Certifying the spin gap of a 12-site piece of the square lattice in the attractive Hubbard model

The sites, with one orbital each, lie on a square grid:

 1   2   3   4   5
 6   7   8   9  10
        11
        12

The 15 nearest-neighbour bonds are 1–2–3–4–5, 6–7–8–9–10, 11–12, 1–6, 2–7, 3–8, 4–9, 5–10 and 8–11. The Hamiltonian is H = −t Σ hᵢⱼ + U Σ nᵢ↑nᵢ↓, where hᵢⱼ = Σσ (c†ᵢσ cⱼσ + h.c.) hops along a bond. Here t = 1 and U = −4, so energies are in units of t.

For 12 electrons in this finite lattice model, E(S) is the lowest energy with total spin S. Which spin lies lowest, and by how much?

Bounds are rounded outwards (lower ones down, upper ones up). Gaps and percentages come from the rounded numbers.

The one-electron levels are ±2.8092, ±2, ±1.4142, ±0.8865, ±0.5679 and 0 (twice), so 12 free electrons leave an open shell, with two in the two orbitals at 0. That level is spanned by |1⟩ − |5⟩ − |7⟩ + |9⟩ and |2⟩ − |4⟩ − |6⟩ + |10⟩, which share no site. Lieb's theorem for attraction gives a singlet ground state, but not the size of the gap. The table has the first four of the seven possible spins.

S | multiplets | free electrons | E(S) ≤ (Lanczos vector)
0 | 226,512 | −15.36 | −31.529
1 | 382,239 | −15.36 | −29.713
2 | 196,625 | −14.22 | −26.698
3 | 44,044 | −12.45 | −22.556

The trial states suggest Δ = E(1) − E(0) ≈ 1.816, but a positive lower bound on Δ needs a lower bound on E(1) above −31.529. We minimize ⟨H⟩ over moments for which ⟨A†B⟩ is a positive semidefinite matrix, and verify the dual solution in interval arithmetic. The sector enters as ⟨A†Z⟩ = 0 for Z = Σnᵢ − 12 and the total Sᶻ − S and S⁺, which annihilate a multiplet's top state. Moments are averaged over particle–hole conjugation and the symmetry (1↔5, 2↔4, 6↔10, 7↔9). Rung 0 draws A and B from 1, cᵢσ, nᵢ, nᵢ↑nᵢ↓, cᵢ↑cᵢ↓ and the spins Sᵢ, and each later rung adds a family, all together with adjoints, spin-rotated images and i ↔ j.

rung | added | moments | seconds | E(0) ≥ | E(1) ≥ | Δ ≥ | Δ ≤
0 | – | 180 and 316 | 0.2 | −39.356 | −35.356 | −3.827 | 9.643
1 | nᵢ↓cᵢ↑ on the 12 sites | 232 and 426 | 0.2 | −32.873 | −31.342 | 0.187 | 3.160
2 | c†ⱼ↓cᵢ↑cᵢ↓ on the 15 bonds | 470 and 934 | 0.9 | −32.735 | −31.074 | 0.455 | 3.022
3 | nᵢcⱼ↑ on the 15 bonds | 894 and 1761 | 3.9 | −32.019 | −30.460 | 1.069 | 2.306
4 | c†ᵢσ cⱼσ′ and cᵢσ cⱼσ′ on the 15 bonds | 1227 and 2485 | 9.1 | −32.015 | −30.445 | 1.084 | 2.302
5 | c†ₖ↓cᵢ↑cᵢ↓ on the 18 pairs i, k two bonds apart | 1940 and 3808 | 25 | −31.928 | −30.318 | 1.211 | 2.215

Rung 1 is the first to prove Δ > 0, and the last bracket is 55% as wide as the expected gap. For the other spins, rung 0 without the condition on S⁺ gives E(S) ≥ −30.220 for all S ≥ 2. So the ground state is a singlet, and these bounds put every other spin at least 1.211 higher. The differences of each rung's two lower bounds, 1.531, 1.661, 1.559, 1.570 and 1.610 from rung 1 on, are only estimates. At rung 3, a rotation-invariant mixture with only ⟨S²⟩ ≥ 2 has 894 moments and gives E(1) ≥ −32.019, a loss of 1.559. Keeping Sᶻ = 1 but dropping the condition on S⁺ gives −30.460, with no loss at these digits.

Some uncertified moments at rung 5, beside the symmetry-averaged trial states', are:

moment | S = 0, optimum | S = 0, trial | S = 1, optimum | S = 1, trial
⟨Sᶻ₁⟩ | 0.000 | 0.000 | 0.087 | 0.085
⟨Sᶻ₂⟩ | 0.000 | 0.000 | 0.098 | 0.114
⟨Sᶻ₃⟩ | 0.000 | 0.000 | 0.086 | 0.083
⟨Sᶻ₆⟩ | 0.000 | 0.000 | 0.088 | 0.089
⟨Sᶻ₇⟩ | 0.000 | 0.000 | 0.099 | 0.104
⟨Sᶻ₈⟩ | 0.000 | 0.000 | 0.092 | 0.085
⟨Sᶻ₁₁⟩ | 0.000 | 0.000 | 0.041 | 0.024
⟨Sᶻ₁₂⟩ | 0.000 | 0.000 | 0.036 | 0.025
⟨h₁₂⟩ | 0.844 | 0.833 | 0.879 | 0.876
⟨h₁₆⟩ | 0.922 | 0.910 | 0.963 | 0.980
⟨h₂₃⟩ | 0.918 | 0.873 | 0.965 | 0.997
⟨h₂₇⟩ | 0.573 | 0.539 | 0.616 | 0.548
⟨h₃₈⟩ | 0.617 | 0.607 | 0.609 | 0.569
⟨h₆₇⟩ | 0.867 | 0.848 | 0.908 | 0.899
⟨h₇₈⟩ | 0.850 | 0.816 | 0.857 | 0.909
⟨h₈,₁₁⟩ | 0.725 | 0.659 | 0.830 | 0.701
electrons per orbital at −0.8865 | 1.702 | 1.650 | 1.744 | 1.777
electrons per orbital at −0.5679 | 1.613 | 1.564 | 1.617 | 1.693
electrons per orbital at 0.0000 | 1.000 | 1.000 | 1.000 | 1.000
electrons per orbital at 0.5679 | 0.387 | 0.436 | 0.384 | 0.307

For other values of U the first rungs give these lower bounds on Δ.

U | E(0) ≤ | E(1) ≤ | difference | rung 1 | rung 2 | rung 3 | rung 4
−8 | −52.521 | −47.590 | 4.931 | 2.471 | 2.941 | 3.856 | 3.874
−2 | −22.577 | −21.879 | 0.698 | −0.063 | 0.061 | 0.343 | 0.353
1 | −12.727 | −12.689 | 0.038 | −0.194 | −0.168 | −0.123 | −0.123
2 | −10.577 | −10.457 | 0.120 | −0.541 | −0.488 | −0.390 | −0.390
4 | −7.529 | −7.301 | 0.228 | −1.040 | −0.963 | −0.771 | −0.771
8 | −4.521 | −4.313 | 0.208 | −1.130 | −1.067 | −0.763 | −0.762
16 | −2.433 | −2.297 | 0.136 | −0.772 | −0.744 | −0.501 | −0.489